Weighted clusters for a compass–Γ-type model on the simple cubic lattice, K = (1, 1), Γ = 0.5

Spins 1/2 with Pauli matrices σ = (X, Y, Z) sit on the infinite simple cubic lattice. Its 3D cell has one site (A), and A(1,0,0) is A shifted by (1,0,0) cells. Each cell's three bonds form two symmetry classes:
class 1, K₁ = 1: x-bonds A–A(1,0,0), A–A(0,1,0) (making sheets)
class 2, K₂ = 1: y-bond A–A(0,0,1) (making chains)
H = Σ K σᵞᵢσᵞⱼ + Γ Σ (σᵅᵢσᵝⱼ + σᵝᵢσᵅⱼ) counts each bond once, with Γ = 0.5. Here γ is the bond's own axis, and α and β are the other two. Bound the ground-state energy per site, e.

Bounds are rounded outwards (lower ones down, upper ones up), and a tiny safety margin can shift even round values. Gaps and percentages come from the printed numbers.

Let k₁, k₂ be the means of ⟨σᵞσᵞ⟩ over each class and g₁, g₂ those of ⟨σᵅσᵝ + σᵝσᵅ⟩ over each class. Then e = 2k₁ + k₂ + g₁ + 0.5 g₂. One bond is diagonal in Bell states, with levels −1, −1, 0, 2. Term by term, e ≥ −3 × 1 = −3.0000.

Any state bounds e from above. These repeat a unit along the given cell vectors, perhaps with commuting or disjoint gates on top, so that interval arithmetic can evaluate them on the infinite lattice.
optimized unit | repeated by | e ≤
two unentangled spins | (1,1,0) (1,0,1) (0,1,1) | −2.1861
two spins with 6 commuting gates exp(−iθSᶻSᶻ), one a bond, in local axes | (1,1,0) (1,0,1) (0,1,1) | −2.2121
one 14-site cluster | (2,−1,1) (1,2,−1) (1,−1,−2) | −2.2032
one 16-site cluster joined by four 4-site gates | (2,2,0) (2,−1,1) (1,−1,−2) | −2.2115

For Anderson's cluster bound, spread one cell's total couplings, 2 for k₁, 1 for k₂, 1 for g₁ and 0.5 for g₂, over the matching terms in a cluster, to make an operator W. Averaged over its symmetry copies, ⟨W⟩ = e in the ground state, so e ≥ λ for its lowest eigenvalue λ. The weights can be tuned, and other terms added with weights that cancel over equivalent places, since neither changes that average. These are five of 31 clusters tried with tuned weights, each the best trade-off of bound and simplicity in its size range, except III, picked as a weaker contrast:
I, a square with one of its 16 neighbours: A, A(1,0,0), A(1,0,1), A(0,0,1), A(−1,0,0)
II, A with four of its six neighbours and two further sites: A, A(−1,0,0), A(0,0,1), A(0,0,−1), A(1,0,0), A(−1,0,1), A(−1,0,−1)
III, A with its six neighbours: A, A(0,0,1), A(0,0,−1), A(1,0,0), A(−1,0,0), A(0,1,0), A(0,−1,0)
IV, a hexagon with two of its 20 neighbours: A, A(1,0,0), A(1,1,0), A(1,1,1), A(0,1,1), A(0,0,1), A(0,1,0), A(1,0,1)
V, a class-2 bond with eight of its ten neighbours: A, A(0,0,1), A(1,0,0), A(−1,0,0), A(0,1,0), A(0,−1,0), A(1,0,1), A(−1,0,1), A(0,1,1), A(0,−1,1)

The table has certified lower bounds on e, with the number of free weights in brackets. The gap is from a row's best bound to the best trial state's energy, relative to that energy's magnitude, 2.2121.
cluster | sites | bonds by class | equal weights | tuned weights | added pair terms | added four-site terms | gap | seconds
I | 5 | 3+2 | −2.3282 | −2.3004 (6) | −2.2797 (63) | −2.2792 (180) | 3.0% | 0.9
II | 7 | 4+4 | −2.2782 | −2.2669 (6) | −2.2381 (72) | not run | 1.2% | 3
III | 7 | 4+2 | −2.5481 | none free | −2.3065 (9) | none free | 4.3% | 0.4
IV | 8 | 8+4 | −2.2632 | none free | none free | none free | 2.3% | 0.1
V | 10 | 8+5 | −2.2894 | −2.2563 (2) | −2.2540 (13) | not run | 1.9% | 1
On II, tuned weights close 17% of the gap from −2.2782 and added pair terms 44%. The 5 sites of I beat the 7 of III by 0.0273.

Number the sites of IV from 1 to 8. Equal weights put 0.25 for k₁ on 1–2, 1–7, 2–3, 3–7, 4–5, 4–8, 5–6, 6–8; 0.25 for k₂ on 1–6, 2–8, 3–4, 5–7; 0.125 for g₁ on 1–2, 1–7, 2–3, 3–7, 4–5, 4–8, 5–6, 6–8; 0.125 for g₂ on 1–6, 2–8, 3–4, 5–7. Interval Cholesky factorization proves W ≥ −2.2632, so e ≥ −2.2632.

The best lower bound is the table's entry for II with added pair terms, whose certificate isn't printed. So −2.2381 ≤ e ≤ −2.2121, which is 0.0260 to 0.0520 below the unentangled state's −2.1861. Diagonalizing 16 sites with periods (2,−1,−1) (1,2,1) (0,2,−2) gives an uncertified −2.2172.
uncertified mean | optimum of cluster II | best trial state | difference × coefficient in e
k₁ | −0.8067 | −0.8234 | −0.0334
k₂ | −0.2105 | −0.1408 | 0.0697
g₁ | −0.1718 | −0.1601 | 0.0117
g₂ | −0.4846 | −0.5289 | −0.0222
The last column adds up to 0.0258, which differs from cluster II's gap of 0.0260 owing to rounding.

Reusing cluster IV, without added terms, at other values of Γ gives these bounds, beside its uncertified means:
Γ | e ≥ | k₁ | k₂ | g₁ | g₂
−0.1 | −2.1394 | −0.92 | −0.29 | 0.01 | 0.06
0.1 | −2.1394 | −0.92 | −0.29 | −0.01 | −0.06
0.3 | −2.1720 | −0.90 | −0.29 | −0.04 | −0.19
0.7 | −2.4735 | −0.60 | −0.30 | −0.40 | −0.62
0.9 | −2.8065 | −0.40 | −0.32 | −0.60 | −0.67
1.3 | −3.6469 | −0.15 | −0.37 | −0.85 | −0.60
Used as a trial state at another Γ, the original ground state has energy e + (2g₁ + g₂)(Γ − 0.5), which can't be below that row's bound. Since e ≤ −2.2121, Γ = 0.7 gives 2g₁ + g₂ ≥ (−2.4735 + 2.2121)/0.2 ≥ −1.307 and Γ = 0.3 gives 2g₁ + g₂ ≤ (−2.1720 + 2.2121)/(−0.2) ≤ −0.200.